Weighted Anderson clusters for the spin-1 Heisenberg J₁–J₂–J₃ chain

Each site n ∈ ℤ has a spin Sₙ of length 1 (ħ = 1), and

H = Σₙ [Sₙ·Sₙ₊₁ − 2 Sₙ·Sₙ₊₂ + Sₙ·Sₙ₊₃].

Bound the ground-state energy per site, e, by sharing each coupling among its copies in a finite cluster, equally and then optimally.

Gaps and percentage ranges come from the printed, rounded bounds, and the ranges are rounded outwards (lower ends down, upper ends up).

If the translates of K add up to H, then e is at least K's lowest level. All bounds are verified and rounded outwards. On S₁…S₄, equal shares give

K = (1/3) (S₁·S₂ + S₂·S₃ + S₃·S₄) − S₁·S₃ − S₂·S₄ + S₁·S₄.

For total spin 0, with S₁ + S₂ of length 0, 1 or 2, the matrix is [[−4/3, 20√3/9, 0], [20√3/9, −1/3, 5√15/9], [0, 5√15/9, 5/3]]. The sectors of K begin at −5.03104 for total spin 0 (3 multiplets), −4.575 for 1 (6), −3.639 for 2 (6), −2.157 for 3 (3) and 0 for 4 (1). The lowest is a root of 9λ³ − 196λ + 160. So e ≥ −5.032.

The lowest multiplet has ⟨S₁·S₂⟩ = −1.40, ⟨S₂·S₃⟩ = −1.59 and ⟨S₃·S₄⟩ = −1.40. To first order, moving part of a positive coupling to a copy with a higher mean raises the level. Optimizing and rounding gives

K = 0.5 S₁·S₂ + 0.5 S₃·S₄ − S₁·S₃ − S₂·S₄ + S₁·S₄.

For total spin 0, with S₁ + S₂ of length 0, 1 or 2, the matrix is [[−2, 2√3, 0], [2√3, −1/2, √15/2], [0, √15/2, 5/2]]. The sectors of K begin at −5 for total spin 0, −4.621 for 1, −3.790 for 2, −2.303 for 3 and 0 for 4. So e ≥ −5.

Matrix-product states of bond dimension χ give e ≤ −4.142 (χ = 2), −4.244 (χ = 4), −4.294 (χ = 8), −4.306 (χ = 16) and −4.310 (χ = 32 to 48). The table has each cluster's lower bound with equal shares, that level's total spin, and the bound with optimized shares. A gap is the distance to −4.310 as a fraction of |e| ≈ 4.310.

cluster | states | equal shares | total spin | gap | optimized | gap | time
S₁…S₄ | 81 | −5.032 | 0 | 17% | −5 | 16% | 0.02 s
S₁…S₅ | 243 | −4.694 | 1 | 8.9% | −4.691 | 8.8% | 0.08 s
S₁…S₆ | 729 | −4.697 | 0 | 9.0% | −4.691 | 8.8% | 0.3 s
S₁…S₇ | 2187 | −4.534 | 1 | 5.2% | −4.50001 | 4.4% | 1 s
S₁…S₈ | 6561 | −4.544 | 0 | 5.4% | −4.50001 | 4.4% | 8 s
S₁…S₉ | 19683 | −4.467 | 1 | 3.6% | −4.431 (unconverged) | 2.8% | 19 s

So −4.431 ≤ e ≤ −4.310. The lower bound comes from the row S₁…S₉, by a separate certificate that is not printed. On S₁…S₇ optimizing gains 0.03399. With the rest kept equal, reweighting Sₙ·Sₙ₊₁ and Sₙ·Sₙ₊₃ alone recovers over 99.9% of the unrounded gain; Sₙ·Sₙ₊₂ alone, 22% (separate gains need not add up).

On S₁…S₇, the rounded shares below, listed from left to right, prove e ≥ −4.50001. At the optimum, some state of the lowest level gives all copies of a term one mean. The means are uncertified.

term | copies' means at equal shares | new shares | common mean at the optimum | trial state
Sₙ·Sₙ₊₁ | −1.30, −1.26, −1.21, −1.21, −1.26, −1.30 | 0, 0, 0.5, 0.5, 0, 0 | −1.250 | −1.210
Sₙ·Sₙ₊₂ | 0.99, 0.99, 1.00, 0.99, 0.99 | −0.4, −0.4, −0.4, −0.4, −0.4 | 1.000 | 0.980
Sₙ·Sₙ₊₃ | −1.28, −1.31, −1.31, −1.28 | 0.5, 0, 0, 0.5 | −1.250 | −1.140

The classical energy is −4, so fluctuations deepen it by 7.7 to 10.8%. Linear spin-wave theory gives −4.2960, above [−4.431, −4.310].

With coupling J on Sₙ·Sₙ₊₁ and Sₙ·Sₙ₊₃, the cluster S₁…S₄ has these rounded best shares. The upper bounds use χ ≤ 16.

J | equal-share bound | shares of Sₙ·Sₙ₊₁ | Sₙ·Sₙ₊₂ | e ≥ | e ≤
0.25 | −2.753 | 0.125, 0, 0.125 | −1, −1 | −2.75 | −2.559
0.5 | −3.510 | 0.25, 0, 0.25 | −1, −1 | −3.5 | −3.137
1.5 | −6.561 | 0.75, 0, 0.75 | −1, −1 | −6.5 | −5.481
2 | −8.094 | 1, 0, 1 | −1, −1 | −8 | −6.658